A strict-correlation bound on the ground state of four electrons hopping on 11 sites of a triangular lattice

A finite lattice model has four spin-½ electrons, at most two per site. Along two unit vectors at 60°, the sites are A (3,0), B (2,1), C (3,1), D (1,2), E (2,2), F (3,2), G (0,3), H (1,3), J (2,3), K (1,4), L (2,4):

     A
    B C
   D E F
  G H J
     K L

The gate-screened pair energy 200(1/r − 1/√(r² + 9)) is rounded to w = 137, 58, 45, 26, 20, 14, 13 at squared distances r² = 1, 3, 4, 7, 9, 12, 13. A pair on one site has w = 210. A neutralizing background, −(4/11)Σ_j w_ij, gives the rounded site energies v = A −266, B −367, C −363, D −376, E −455, F −348, G −287, H −415, J −410, K −325, L −275. With n_i counting the particles on site i, the Hamiltonian is Ĥ = T + Σ v_i n_i + W, where W is the total repulsion and T hops with amplitude −t = −20 along the bonds AB, AC, BC, BD, BE, CE, CF, DE, DG, DH, EF, EH, EJ, FJ, GH, HJ, HK, JK, JL, KL. E₀ is its lowest eigenvalue.

Bounds are rounded outwards (lower ones down, upper ones up). Gaps come from the printed numbers.

The pair energies are
    A   B   C   D   E   F   G   H   J   K   L
A 210 137 137  45  58  45  20  26  26  14  13
B     210 137 137 137  58  45  58  45  26  20
C         210  58 137 137  26  45  58  26  26
D             210 137  45 137 137  58  45  26
E                 210 137  58 137 137  58  45
F                     210  26  58 137  45  58
G                         210 137  45  58  26
H                             210 137 137  58
J                                 210 137 137
K                                     210 137
L                                         210

Upper bounds. Without hopping, the best configuration (list of occupied sites) is BFHL, with repulsion 58 + 58 + 20 + 58 + 58 + 58 = 310 and site energy −1405, so E₀ ≤ −1095. A trial vector from diagonalizing 3025 states of least |S_z| gives E₀ ≤ −1253.32, with ⟨n⟩ = A 0.23, B 0.48, C 0.57, D 0.29, E 0.42, F 0.16, G 0.17, H 0.55, J 0.45, K 0.38, L 0.31 (rounding makes them total 4.01). Gaps are relative to the 158.32 that hopping gains.

Lower bounds. For any potential u, Ĥ = (T + Σ (v_i + u_i) n_i) + (W − Σ u_i n_i). The first part describes free fermions, and is at least the sum of its lowest filled levels, which are rounded down here. The second is classical, and is at least its minimum over the 880 configurations.
1. Take u = 0. The filled levels sum to −2·494.21 − 2·428.00 = −1844.42. The classical minimum is 188, at AFGL. So E₀ ≥ −1656.42 (gap 255%).
2. Take u = −v, which leaves bare hopping. The filled levels sum to −2·81.81 − 2·46.84 = −257.30. The classical minimum is 310 − 1405 = −1095, at BFHL. So E₀ ≥ −1352.30 (gap 63%).
3. Take the mean field of the trial occupations, Σ_{j≠i} w_ij ⟨n_j⟩ + 105⟨n_i⟩, rounded and shifted: u = (5, 96, 81, 108, 200, 91, 7, 133, 136, 58, 0). The filled levels sum to −2·351.78 − 2·320.00 = −1343.56. The classical minimum is 239 − 262 = −23, at ADFK. So E₀ ≥ −1366.56 (gap 72%).
4. Maximize over u, which is Kohn–Sham theory with the strictly correlated functional, and round: u = (0, 111, 99, 95, 203, 66, 12, 142, 139, 59, 2). The filled levels sum to −2·349.77 − 2·313.06 = −1325.66. The classical minimum is 480 − 491 = −11, at BCHJ (tied with BFHL). So E₀ ≥ −1336.66 (gap 53%).

Before u is rounded, mixtures of the free ground states and of the classical minima share one density, A 0.26, B 0.40, C 0.49, D 0.31, E 0.39, F 0.25, G 0.10, H 0.49, J 0.54, K 0.44, L 0.33 (uncertified). The determinant of the filled levels is itself a trial state, with energy at most −1207.9. The gap of 83.34 has two sources: the trial vector lies 25.08 above step 4's sum of levels and 58.26 above its classical minimum. Eight of the vector's likeliest configurations are
configuration | repulsion W | Σu | W − Σu above its minimum | probability
BCHJ | 137 + 58 + 45 + 45 + 58 + 137 = 480 | 491 | 0 | 0.045
BCHL | 137 + 58 + 20 + 45 + 26 + 58 = 344 | 354 | 1 | 0.028
CEHL | 137 + 45 + 26 + 137 + 45 + 58 = 448 | 446 | 13 | 0.024
BCHK | 137 + 58 + 26 + 45 + 26 + 137 = 429 | 411 | 29 | 0.023
BEHL | 137 + 58 + 20 + 137 + 45 + 58 = 455 | 458 | 8 | 0.019
CDHJ | 58 + 45 + 58 + 137 + 58 + 137 = 493 | 475 | 29 | 0.019
CDJK | 58 + 58 + 26 + 58 + 45 + 137 = 382 | 392 | 1 | 0.019
CDHL | 58 + 45 + 26 + 137 + 26 + 58 = 350 | 338 | 23 | 0.018

Changing the hopping, with u optimized anew and each gap relative to that hopping's gain:
t | E₀ ≥, with u = 0 | E₀ ≥, best u | E₀ ≤ | gap
3 | −1556.7 | −1125.97 | −1097.81 | 1002%
8 | −1575.6 | −1186.19 | −1126.42 | 190%
20 | −1656.5 | −1336.66 | −1253.32 | 53%
30 | −1753.5 | −1463.49 | −1372.51 | 33%
80 | −2349.8 | −2105.35 | −2000.15 | 12%
300 | −5155.6 | −4934.45 | −4820.92 | 3.0%